A particle in a polyiamond of 21 triangles

·· ·· ·· ·· ·· ▲A ▼B ▲C
▲D ▼E ▲F ▼G ▲H ▼I ▲J ▼K
▼L ▲M ▼N ▲O ▼P ▲Q ▼R ▲S
·· ·· ·· ▼T ·· ▼U ·· ··

These equilateral triangles of side 1 are joined along their common edges. Bound the lowest eigenvalue λ₁ of the continuum −∇² with hard walls. Then enclose the next levels.

Bounds are rounded outwards (lower ones down, upper ones up), and the tabulated levels μ are rounded down. Gaps and ratios come from the printed bounds.

The area is 21√3/4, so Faber–Krahn gives λ₁ ≥ 1.998. Along the three lattice directions, chord lengths ℓ are at most (4, 4, 3) in H, I, O and P; (4, 3, 3) in J, Q and R; (4, 3, 2) in A, E, F, G, K and N. Each chord costs at least π²/ℓ², |∇ψ|² is 2/3 of the three squared derivatives' sum, and no triangle, listed or not, has a smaller Σ1/ℓ² than the first, so λ₁ ≥ (2π²/3)(1/16 + 1/16 + 1/9) ≥ 1.553.

Crouzeix–Raviart functions are linear on each triangle and match only at edge midpoints. Their lowest level μ obeys μu = 16u − 4s, where s sums u over the other edges of an edge's two triangles. By Collatz–Wielandt, the largest s/u for any positive u on the 24 inner edges bounds μ from below:

edge | u | s | s/u ≤
AB | 17 | 48 + 10 = 58 | 3.412
AI | 48 | 17 + 77 + 68 = 162 | 3.375
BC | 10 | 17 + 16 = 33 | 3.300
CK | 16 | 10 + 43 = 53 | 3.313
DE | 12 | 8 + 30 = 38 | 3.167
DL | 8 | 12 + 13 = 25 | 3.125
EF | 30 | 12 + 41 + 49 = 102 | 3.400
FG | 41 | 30 + 49 + 60 = 139 | 3.391
FN | 49 | 30 + 41 + 36 + 60 = 167 | 3.409
GH | 60 | 41 + 77 + 87 = 205 | 3.417
HI | 77 | 48 + 60 + 87 + 68 = 263 | 3.416
HP | 87 | 60 + 77 + 79 + 81 = 297 | 3.414
IJ | 68 | 48 + 77 + 43 + 63 = 231 | 3.398
JK | 43 | 16 + 68 + 63 = 147 | 3.419
JR | 63 | 68 + 43 + 66 + 38 = 215 | 3.413
LM | 13 | 8 + 36 = 44 | 3.385
MN | 36 | 49 + 13 + 60 = 122 | 3.389
NO | 60 | 49 + 36 + 79 + 41 = 205 | 3.417
OP | 79 | 87 + 60 + 41 + 81 = 269 | 3.406
OT | 41 | 60 + 79 = 139 | 3.391
PQ | 81 | 87 + 79 + 66 + 43 = 275 | 3.396
QR | 66 | 63 + 81 + 43 + 38 = 225 | 3.410
QU | 43 | 81 + 66 = 147 | 3.419
RS | 38 | 63 + 66 = 129 | 3.395

So μ ≥ 16 − 4×147/43 = 100/43, from JK and QU. Liu's bound 1/λ₁ ≤ 1/μ + (0.1893h)² allows for what such functions miss on triangles of side h. With h = 1 it gives λ₁ ≥ 2.146. From above, take a continuous piecewise linear ψ with these values on the lattice with h = 1/2, where dots lie on the wall:

                         ·   ·   ·
                       ·   5   4   ·
     ·   ·   ·   ·   ·  10  10   5   ·
   ·   4   8  11  14  16  16   9   ·
 ·   3   9  14  18  20  19  13   ·
   ·   4   8  12  15  15  12   5   ·
     ·   ·   ·   6   ·   6   ·   ·   ·
               ·   ·   ·   ·
                 ·       ·

With Σψ² = 3711 and Σψψ′ = 8921 over neighbouring pairs, λ₁ ≤ 32(11133 − 8921)/(11133 + 8921) ≤ 3.530. On finer meshes, the same two methods give:

h | edges | μ | lower | upper | gap/upper | time
1/2 | 111 | 2.846 | 2.775 | 3.522 | 21% | 9 ms
1/4 | 474 | 3.016 | 2.995 | 3.246 | 7.7% | 20 ms
1/8 | 1956 | 3.0783 | 3.073 | 3.161 | 2.8% | 40 ms
1/16 | 7944 | 3.1015 | 3.100 | 3.133 | 1.1% | 0.7 s (also bounding λ₂ to λ₉)

The finest mesh also proves λ₂ ≥ ρ = 4.92. For a normalized trial state u of energy Λ < ρ and a field σ with div σ = −Λu, let η² = ∫|σ − ∇u|². Lehmann–Goerisch gives 1/λ₁ ≤ 1/Λ + ρη²/(Λ²(ρ − Λ)).

degree | triangles | η² | lower | upper Λ | gap/upper | time
2 | 84 | 0.056 | 3.00 | 3.157 | 5.0% | 20 ms
4 | 84 | 0.0131 | 3.088 | 3.12448 | 1.2% | 30 ms
2 | 192, graded | 0.0089 | 3.100 | 3.125 | 0.80% | 20 ms
4 | 300, graded | 6.4×10⁻⁵ | 3.11611 | 3.116291 | 0.0058% | 50 ms

With λ₆ ≥ 13.2 and five trial states of degree 4, the matrix form of the same bound gives:

level | Liu, h = 1/16 | lower | upper | upper over λ₁'s
2 | 4.923 | 4.93448 | 4.93454 | 1.58
3 | 7.283 | 7.30813 | 7.30848 | 2.35
4 | 9.246 | 9.27643 | 9.27668 | 2.98
5 | 11.41 | 11.4809 | 11.4838 | 3.69